The vertical singlet–triplet gap of uric acid, by partitioning

Uric acid, C₅H₄N₄O₃, has the SMILES O=c1[nH]c(=O)c2[nH]c(=O)[nH]c2[nH]1, whose order numbers its heavy atoms. It is held planar, with these (y, z) in Å: O1 (1.20, −3.24), C2 (0.63, −2.16), N3 (−0.75, −2.00), C4 (−1.53, −0.81), O5 (−2.75, −0.86), C6 (−0.69, 0.35), N7 (−1.01, 1.71), C8 (0.14, 2.48), O9 (0.27, 3.69), N10 (1.19, 1.52), C11 (0.67, 0.25), N12 (1.34, −0.95). Hydrogens lie on the outer bisectors, with N–H = 1.01 Å. Ĥ is the Coulomb Hamiltonian of 8 of its 16 valence π electrons (78 electrons in all are frozen) in 8 orbitals: π₅² π₆² π₇² π₈² of Hartree–Fock (RHF) in 6-31G, and the 4 virtual π combinations closest to the STO-3G space. Its rounded integrals define a finite-basis problem, not the continuum one. Energies are in mEh, with totals counted from E(RHF) = −633.823 Eh. The Fock levels are π₅ −499 (44% on N7), π₆ −471 (30% on N12), π₇ −446 (44% on N3), π₈ −328 (30% on C6), π₉ 145 (31% on C11), π₁₀ 200 (49% on C2), π₁₁ 249 (53% on C8) and π₁₂ 354. Percentages are uncertified weights of orbitals on atoms and, below, of vectors in excitations i → a of the RHF determinant (only the largest are listed). The active orbitals are then relaxed to minimize the mean energy of the two states below (CASSCF), and keep their names.

Bound G = E(triplet) − E(singlet) between the lowest states of each spin in these orbitals (labels in Cs), from growing sets of perturbatively selected configurations. Bounds are rounded outwards. Widths are taken from the printed bounds; other table entries, intermediate steps and diagnostics use unrounded values.

As an exception, the bounds on G come from the printed bounds on the two energies. The Ritz bound U is rounded up.

Each set starts from the heaviest configuration in its spin's lowest state, as found by an untimed diagonalization. The kept configurations give a Ritz bound U, with residual r. Replacing Ĥ's block among the others by anything smaller gives a lower bound, as a small Schur complement. Two choices are a flat floor q, and a scaled diagonal U + κ(D − U), with D each configuration's mean energy. The best q and κ are found from that whole block, and proved by Cholesky factorizations. For small r, the scaled bound is usually about U − e₂/κ, where e₂ = Σr²/(D − U) is the second-order correction.

The singlet (1764 ¹A′ states) starts from RHF's occupations. Its largest second-order terms are 4.55 (π₈² → π₉²), 3.24 (π₇² → π₁₀²) and 2.06 (π₅² → π₁₁²). With a residual norm of 198.55 and q = 194, the flat bound is 97.45 − √(96.55² + 198.55²) ≈ −123.4.
kept | ms | U | ‖r‖ | q | flat bound | e₂ | κ | scaled bound | state that limits κ
1 | 2200 | 0.9 | 199 | 194 | −123.4 | 40.6 | 0.44 | −76.5 | 45% π₈ → π₉
6 | 2000 | −9.9 | 177 | 196 | −112.8 | 30.1 | 0.46 | −68.5 | 49% π₈ → π₉
28 | 2000 | −29.5 | 121 | 217 | −82.4 | 13.4 | 0.52 | −54.8 | 28% π₈ → π₉
107 | 2200 | −42.1 | 56.9 | 345 | −51.9 | 2.04 | 0.60 | −45.8 | 5.3% π₅ π₈² → π₉ π₁₀²
312 | 1900 | −43.74 | 32.4 | 546 | −45.68 | 0.557 | 0.64 | −44.66 | 4.7% π₅² π₆ π₈ → π₉² π₁₀²
798 | 3700 | −44.28 | 12.8 | 834 | −44.48 | 0.0771 | 0.72 | −44.40 | 3.3% π₅² π₆ π₈² → π₉² π₁₀² π₁₂
With 312 kept, the scaled bound is 0.29 under the uncertified −44.365, and the flat one 1.3. Plain U − e₂ is no bound: with 1 kept it gives −39.7, above that −44.365.

The triplet (2352 ³A′ states) starts from π₈ → π₉. Its largest second-order terms are 9.41 (π₈ → π₁₂), 3.49 (π₇² π₈ → π₉ π₁₀²) and 3.39 (π₅ → π₉). With a residual norm of 188.54 and q = 216, the flat bound is 193.00 − √(23.00² + 188.54²) ≈ 3.0.
kept | ms | U | ‖r‖ | q | flat bound | e₂ | κ | scaled bound | state that limits κ
1 | 6100 | 170.0 | 189 | 216 | 3.0 | 59.0 | 0.19 | 39.6 | 50% π₇ → π₉
7 | 5800 | 146.8 | 172 | 266 | 23.7 | 32.3 | 0.38 | 76.5 | 46% π₈ → π₁₁
33 | 6200 | 128.7 | 125 | 299 | 58.7 | 15.7 | 0.47 | 96.4 | 25% π₆ → π₁₀
131 | 6400 | 117.7 | 81.1 | 417 | 93.8 | 5.44 | 0.54 | 106.9 | 32% π₆ → π₁₀
401 | 5900 | 112.8 | 43.6 | 458 | 106.3 | 1.19 | 0.63 | 110.7 | 5.1% π₅ π₇ π₈ → π₁₀ π₁₁ π₁₂
1060 | 8300 | 111.62 | 19.3 | 472 | 110.43 | 0.203 | 0.70 | 111.31 | 11% π₅ π₆ π₈² → π₉² π₁₀²
With 401 kept, the scaled bound is 0.69 under the uncertified 111.394, and the flat one 5.1. Plain U − e₂ is no bound: with 7 kept it gives 114.5, above that 111.394. Ignoring the signs outside the kept 401, as Gershgorin's discs do, would cut κ from 0.63 to −0.66.

Row by row, with the better lower bound, G lies in [38.7, 246.5], [86.4, 215.3], [125.9, 183.5], [149.0, 163.5], [154.44, 157.46] and [155.59, 156.02]. The last is [4.233, 4.246] eV, with a width of 0.28% of the uncertified |G| = 155.8 mEh. In this space the singlet is lower, as row 1 is the first to show.